The order of the low levels of He₄H⁷⁺ (flat bow tie, R = 1.25 bohr)

Two electrons move in the continuum around fixed nuclei: the equilateral triangles H–He(1)–He(2) and H–He(3)–He(4), of side R, point in opposite directions from H, in one plane, with He(1) on the same side as He(3), where R = 1.25. In atomic units Ĥ = h₁ + h₂ + 1/r₁₂, with h = −∇²/2 − 1/r_H − 2/r_He(1) − 2/r_He(2) − 2/r_He(3) − 2/r_He(4). Energies omit the nuclear repulsion, 4·2/1.25 + 2·4/1.25 + 2·4/2.165 + 2·4/2.5 ≈ 19.695. The point group is D2h, with H at (0, 0, 0) and He(1) at (−1.08, 0.63, 0) and the others placed by symmetry. Levels are numbered 1¹Ag, 2¹Ag, … in each sector. How much of their order can be proved?

Bounds are rounded outwards (lower ones down, upper ones up). Gaps come from the printed numbers.

The states of h below −2.31 are counted by the eigenvalues above 1 of its Birman–Schwinger kernel. Expanding that in 1925 Sturmians, with a bound on the rest, shows that eigenvalue number 21 is at most 0.952, so there are only 20: 5×ag + 4×b₃u + 3×b₂u + 2×b₁g + 3×b₁u + b₂g + b₃g + au. Gaussian orbitals |i⟩ approximate those, and 2×ag + b₂g + 2×b₃u + b₃g + b₂u more allow for correlation. Bounds on their residuals prove h ≥ Σ eᵢ|i⟩⟨i| − 2.31(1 − P), where P projects on all 27. These are the main ones used below, with their radius about the centre of charge, their mean inverse distance from each kind of centre (which shows where they sit) and their e:

orbital | √⟨r²⟩ | ⟨1/r_H⟩ | ⟨1/r_He(1)⟩ | e
1ag | 1.11 | 1.25 | 0.93 | −7.010
1b₃u | 1.31 | 0.87 | 1.01 | −6.444
1b₂u | 1.37 | 0.84 | 0.94 | −5.444
1b₁g | 1.47 | 0.76 | 1.02 | −5.074
2ag | 1.3 | 1.35 | 0.84 | −4.743
1b₁u | 1.4 | 0.86 | 0.64 | −4.315

Without repulsion a configuration has its bare energy, the sum of its e. A state with an electron outside P is only known to lie above −7.010 − 2.31 = −9.320, a ceiling on every bound from these orbitals. Bazley's projection restores part of the repulsion: by Cauchy–Schwarz, 1/r₁₂ is at least the operator that is (Q r₁₂ Q)⁻¹ on a set Q of configurations and 0 elsewhere, so that replacement lowers every level. Here Q holds all 729 products, and the true Ĥ in the same space gives upper bounds (45 s). Each gap is relative to the level's distance below the one-electron ion at −7.009.

level | leading configuration (uncertified) | its bare energy | lower | upper | gap
1¹Ag | (1ag)² 93% | −7.010 − 7.010 = −14.020 | −13.237 | −13.207 | 0.48%
1³B₃u | 1ag 1b₃u over 99% | −7.010 − 6.444 = −13.454 | −12.920 | −12.913 | 0.12%
1¹B₃u | 1ag 1b₃u 97% | −7.010 − 6.444 = −13.454 | −12.455 | −12.371 | 1.6%
2¹Ag | (1b₃u)² 90% | −6.444 − 6.444 = −12.888 | −12.100 | −12.034 | 1.3%
1³B₂u | 1ag 1b₂u 97% | −7.010 − 5.444 = −12.454 | −11.865 | −11.849 | 0.33%
1¹B₂u | 1ag 1b₂u 88% | −7.010 − 5.444 = −12.454 | −11.702 | −11.660 | 0.90%
1¹B₁g | 1ag 1b₁g 61% | −7.010 − 5.074 = −12.084 | −11.550 | −11.539 | 0.24%
1³B₁g | 1ag 1b₁g 81% | −7.010 − 5.074 = −12.084 | −11.501 | −11.484 | 0.38%
2³B₁g | 1b₃u 1b₂u 81% | −6.444 − 5.444 = −11.888 | −11.241 | −11.214 | 0.64%
1³Ag | 1ag 2ag 99% | −7.010 − 4.743 = −11.753 | −11.100 | −11.069 | 0.76%
2³B₂u | 1b₃u 1b₁g 96% | −6.444 − 5.074 = −11.518 | −10.938 | −10.914 | 0.61%
3¹Ag | 1ag 2ag 93% | −7.010 − 4.743 = −11.753 | −10.891 | −10.782 | 2.9%
2¹B₁g | 1b₃u 1b₂u 59% | −6.444 − 5.444 = −11.888 | −10.881 | −10.730 | 4.1%
1³B₁u | 1ag 1b₁u 98% | −7.010 − 4.315 = −11.325 | −10.723 | −10.702 | 0.57%
2¹B₂u | 1b₃u 1b₁g 82% | −6.444 − 5.074 = −11.518 | −10.640 | −10.514 | 3.6%
1¹B₁u | 1ag 1b₁u 96% | −7.010 − 4.315 = −11.325 | −10.631 | −10.583 | 1.3%
2³B₃u | 1b₃u 2ag 98% | −6.444 − 4.743 = −11.187 | −10.575 | −10.548 | 0.76%
2¹B₃u | 1b₃u 2ag 91% | −6.444 − 4.743 = −11.187 | −10.424 | −10.361 | 1.9%
4¹Ag | (1b₂u)² 86% | −5.444 − 5.444 = −10.888 | −10.273 | −10.242 | 0.96%
1¹B₂g | 1b₃u 1b₁u 72% | −6.444 − 4.315 = −10.759 | −10.216 | −10.204 | 0.38%
1³B₂g | 1b₃u 1b₁u 85% | −6.444 − 4.315 = −10.759 | −10.196 | −10.180 | 0.50%
3³B₃u | 1b₂u 1b₁g 99% | −5.444 − 5.074 = −10.518 | −10.067 | −10.055 | 0.39%

The same calculation puts every other level at −10.015 or above, so exactly 12·1 + 10·3 = 42 states lie lower, counting each level's spin and spatial degeneracy. The proved order is 1¹Ag < 1³B₃u < 1¹B₃u < 2¹Ag < 1³B₂u < 1¹B₂u < 1¹B₁g < 1³B₁g < 2³B₁g < 1³Ag < 2³B₂u < {3¹Ag, 2¹B₁g} < 1³B₁u < {2¹B₂u, 1¹B₁u, 2³B₃u} < 2¹B₃u < 4¹Ag < 1¹B₂g < 1³B₂g < 3³B₃u, with chains of overlapping enclosures in braces. Within braces, 1¹B₁u lies below 2³B₃u. Repulsion puts 2³B₂u below 2¹B₁g, although 1b₃u 1b₁g starts 0.370 above 1b₃u 1b₂u.

Separate Temple–Lehmann bounds with correlated Gaussians narrow 1¹Ag to [−13.211070, −13.210724], 1³B₃u to [−12.9141011, −12.9140133], 1¹B₃u to [−12.383580, −12.383337], 1³B₁g to [−11.48596, −11.48584] and 2³B₁g to [−11.21795, −11.21781].

Where one configuration makes up at least half of both a triplet and a singlet of the same symmetry, the best of these enclosures test Hund's rule. The means are those of the pure configuration in each spin:

configuration | levels | ⟨r₁₂⟩ | ⟨1/r₁₂⟩ | singlet − triplet | lower level
1ag 1b₃u | 1³B₃u, 1¹B₃u | 2.02, 1.12 | 0.552, 1.16 | [0.5304333, 0.5307641] | triplet
1ag 1b₂u | 1³B₂u, 1¹B₂u | 1.82, 1.43 | 0.634, 0.954 | [0.147, 0.205] | triplet
1ag 1b₁g | 1³B₁g, 1¹B₁g | 1.74, 1.64 | 0.659, 0.895 | [−0.06416, −0.05304] | singlet
1b₃u 1b₂u | 2³B₁g, 2¹B₁g | 1.80, 1.69 | 0.637, 0.914 | [0.33681, 0.48795] | triplet
1ag 2ag | 1³Ag, 3¹Ag | 1.64, 1.49 | 0.699, 1.01 | [0.178, 0.318] | triplet
1b₃u 1b₁g | 2³B₂u, 2¹B₂u | 2.00, 1.58 | 0.597, 0.990 | [0.274, 0.424] | triplet
1ag 1b₁u | 1³B₁u, 1¹B₁u | 1.79, 1.58 | 0.646, 0.806 | [0.071, 0.140] | triplet
1b₃u 2ag | 2³B₃u, 2¹B₃u | 1.94, 1.45 | 0.649, 0.920 | [0.124, 0.214] | triplet
1b₃u 1b₁u | 1³B₂g, 1¹B₂g | 1.83, 1.80 | 0.629, 0.699 | [−0.036, −0.008] | singlet